The best order of 5 unequal inverse-square repellers on a ring

5 classical particles move on a circle of radius 1: 1 of kind A (charge q = 1), 2 of kind B (charge q = 4), 1 of kind C (charge q = 6) and 1 of kind D (charge q = 9). A pair at chord distance r adds qq′/r². Find the order in the ground state, and enclose its energy E₀.

Bounds, including the cost of other orders, are rounded outwards (lower ones down, upper ones up), and the closest rival's energy down and its slack up. Percentages come from the printed bounds.

Clusters first. Each pair is best off diametrically opposite, which gives AB 2 × 1, AC 1 × 1.5, AD 1 × 2.25, BB 1 × 4, BC 2 × 6, BD 2 × 9, CD 1 × 13.5. So E₀ ≥ 53.25. The sum of a triple's three such pair energies has the minimum (certified as below) ABB 7.464 (×1), ABC 10.364 (×2), ABD 14.605 (×2), ACD 20.250 (×1), BBC 21.211 (×1), BBD 28.718 (×1), BCD 37.337 (×2). Each pair lies in 3 triples, and dividing the total by 3 gives E₀ ≥ 67.41. The 5 clusters of 4, divided by 3, give 81.32.

In a fixed cyclic order a pair's angle θ stays between 0 and 2π, and with r = 2 sin(θ/2) its energy has a second derivative of at least (1/8)qq′. Under shifts δ with Σqδ = 0, the pairs' Taylor terms ½ × (1/8)qq′(δ − δ′)² add up to (3/2)Σqδ², as Σq = 24. So trial angles with net torques G (per radian) bound their whole order by E ≥ E_trial − Σ (1/6)G²/q. Take ACBBD at 0, 58, 136, 206, 294 degrees. For each later particle, a row gives the distance, the pair energy and the torque on that particle, each calculated from the angles.
A₁ | 0.97, 6.3819, 11.5132 | 1.854, 1.1632, 0.47 | 1.949, 1.0533, −0.2432 | 1.089, 7.5852, −11.6801
C₂ | 1.259, 15.1498, 18.7085 | 1.923, 6.4933, 1.8619 | 1.766, 17.3167, −9.2074
B₃ | 1.147, 12.1584, 17.364 | 1.963, 9.3401, 1.8155
B₄ | 1.389, 18.6509, 19.3136
particle | G | slack
A₁ | −0.0599 | 0.000598
C₂ | 0.1502 | 0.000627
B₃ | −0.001 | 4.17×10⁻⁸
B₄ | −0.3309 | 0.00456
D₅ | 0.2416 | 0.00108
The rows' pair energies sum to 16.1836 + 38.9598 + 21.4985 + 18.6509. The minimum for ACBBD is therefore in [95.2859, 95.2928].

trial for ACBBD | lower | upper | gap/E₀
equal spacing | 65 | 100 | 37%
equilibrium rounded to 5° | 94.1 | 95.4 | 1.4%
equilibrium rounded to 1° | 95.2859 | 95.2928 | 0.0072%
equilibrium rounded to 0.1° | 95.29100 | 95.29200 | 0.0010%
Measured from the final upper bound, the cluster bounds leave 44%, 29% and 15%.

The closest rival, ABCBD, taken at 0, 50.4, 128.1, 206.7, 295.3, has the torques 0.032, −0.049, 0.028, −0.009, −0.002, so it can't go below its energy less its slack, 95.425 − 0.001 = 95.424. Certifying all 6 orders (up to rotation and reflection) at their equilibria, in interval arithmetic, took under 0.01 s.
rank | order | spacings, each to the nearest degree | E, at least
1 | ACBBD | 58, 78, 70, 88, 66 | 95.29193
2 | ABCBD | 50, 78, 79, 89, 65 | 95.425
3 | ABDBC | 50, 88, 89, 78, 56 | 95.727
4 | ABBCD | 50, 69, 78, 98, 65 | 95.780
5 | ABBDC | 49, 69, 88, 98, 56 | 96.093
6 | ABCDB | 48, 77, 98, 87, 49 | 96.35
The first equilibrium's energy is at most 95.29194. So 95.29193 ≤ E₀ ≤ 95.29194, and the ground state is ACBBD. Any inequivalent order costs at least 0.13 more, about 0.14% of E₀.